An electron in a layer with an electric field and a magnetic field: Temple and Lehmann bounds

In effective atomic units, H = −½ d²/dz² + 10z + 8(z − 0.25)² acts in the 1D continuum region 0 < z < 1, with ψ = 0 on both walls. The electric force is 10, towards the left wall. A magnetic field B = 4 lies in the plane of the walls, and the momentum along them centres its parabola at z = 0.25. Enclose E, the lowest level.

Bounds, including intermediate ones, are rounded outwards (lower ones down, upper ones up). Gaps and percentages come from the printed numbers.

If E < ρ ≤ E₂, the second level, then (H − E)(H − ρ) ≥ 0. That gives Temple's E ≥ ⟨H⟩ − variance/(ρ − ⟨H⟩) whenever ⟨H⟩ < ρ. Since 0.5 + 6z + 8z² ≥ 0.5, and the second level without it is at least 19.73, E₂ ≥ 20.23. Rounding down, take ρ = 20.

Put z = x and write ψ = f(x). On 0 < x < 1,
  Hf = [−f″ + (1 + 12x + 16x²)f]/2.
The measure is dx, and f needs f(0) = 0 and f(1) = 0. The first three basis functions are
  f₁ = x − x²,  Hf₁ = 1 + ½x + (11/2)x² + 2x³ − 8x⁴
  f₂ = x² − x³,  Hf₂ = −1 + 3x + ½x² + (11/2)x³ + 2x⁴ − 8x⁵
  f₃ = x³ − x⁴,  Hf₃ = −3x + 6x² + ½x³ + (11/2)x⁴ + 2x⁵ − 8x⁶
i, j | ⟨fᵢ, fⱼ⟩ | ⟨fᵢ, Hfⱼ⟩ | ⟨Hfᵢ, Hfⱼ⟩
1, 1 | 1/30 | 151/420 | 311/72
1, 2 | 1/60 | 11/56 | 2039/720
2, 2 | 1/105 | 5/36 | 476/165
1, 3 | 1/105 | 11/90 | 10127/4620
2, 3 | 1/168 | 499/5040 | 276973/110880
3, 3 | 1/252 | 2153/27720 | 5661/2288

Alone, f₁ has ⟨H⟩ = 151/14 ≈ 10.786 and variance 13.25. Subtracting 13.25/9.214 ≈ 1.438 gives E ≥ 9.34.
The 2×2 secular equation 84ε² − 3188ε + 24025 = 0 has roots 10.369 and 27.584 (rounded up), so E ≤ 10.369. Lehmann's vector, which maximizes the Temple bound, is near
  f = 2f₁ − f₂ = 2x − 3x² + x³,
  Hf = 3 − 2x + (21/2)x² − (3/2)x³ − 18x⁴ + 8x⁵,
with ⟨H⟩ = 997/96 ≈ 10.385 and variance 8.101. Subtracting 8.101/9.615 ≈ 0.843 gives E ≥ 9.542.
The 3×3 secular equation ε³ − 95.2576ε² + 2447.30ε − 16207.1 ≈ 0 has roots 10.317, 27.215 and 57.727 (rounded up), so E ≤ 10.317. Lehmann's vector is near
  f = 3f₁ + 2f₂ − 3f₃ = 3x − x² − 5x³ + 3x⁴,
  Hf = 1 + (33/2)x − ½x² + (31/2)x³ − (73/2)x⁴ − 22x⁵ + 24x⁶,
with ⟨H⟩ = 95893/9174 ≈ 10.4527 and variance 3.248. Subtracting 3.248/9.547 ≈ 0.3402 gives E ≥ 10.112.

More polynomials close the gap, which is given relative to Δ = E₂ − E ≈ 15.6:
functions | Ritz upper | Temple with Ritz's vector | Lehmann lower | gap/Δ | seconds
1 | 10.8 | 9.3 | 9.3 | 0.096 | 0.001
2 | 10.37 | 9.41 | 9.60 | 0.049 | 0.002
3 | 10.32 | 9.82 | 10.11 | 0.013 | 0.003
4 | 10.2858 | 10.2796 | 10.2828 | 1.9e-4 | 0.005
6 | 10.28561 | 10.28531 | 10.28547 | 9.0e-6 | 0.007
8 | 10.28559742 | 10.28559586 | 10.28559685 | 3.7e-8 | 0.01

The lower bound that each floor gives, with three functions (the last is min Hψ/ψ for a polynomial with one node):
floor | ρ | Lehmann
potential's minimum | 20.23 | 10.122
local energy | 25.9 | 10.272
At ρ = 20, raising the lower bound from 10.11 to 10.28559685 closes 84% of the 3-function gap.

The lowest level of H + gz is concave in g, with slope ⟨z⟩. Local-energy bounds put it above 10.329826 at g = 0.1, above 10.241329 at g = −0.1 and below 10.285598 at g = 0. The two chords give 0.44228 ≤ ⟨z⟩ ≤ 0.44269.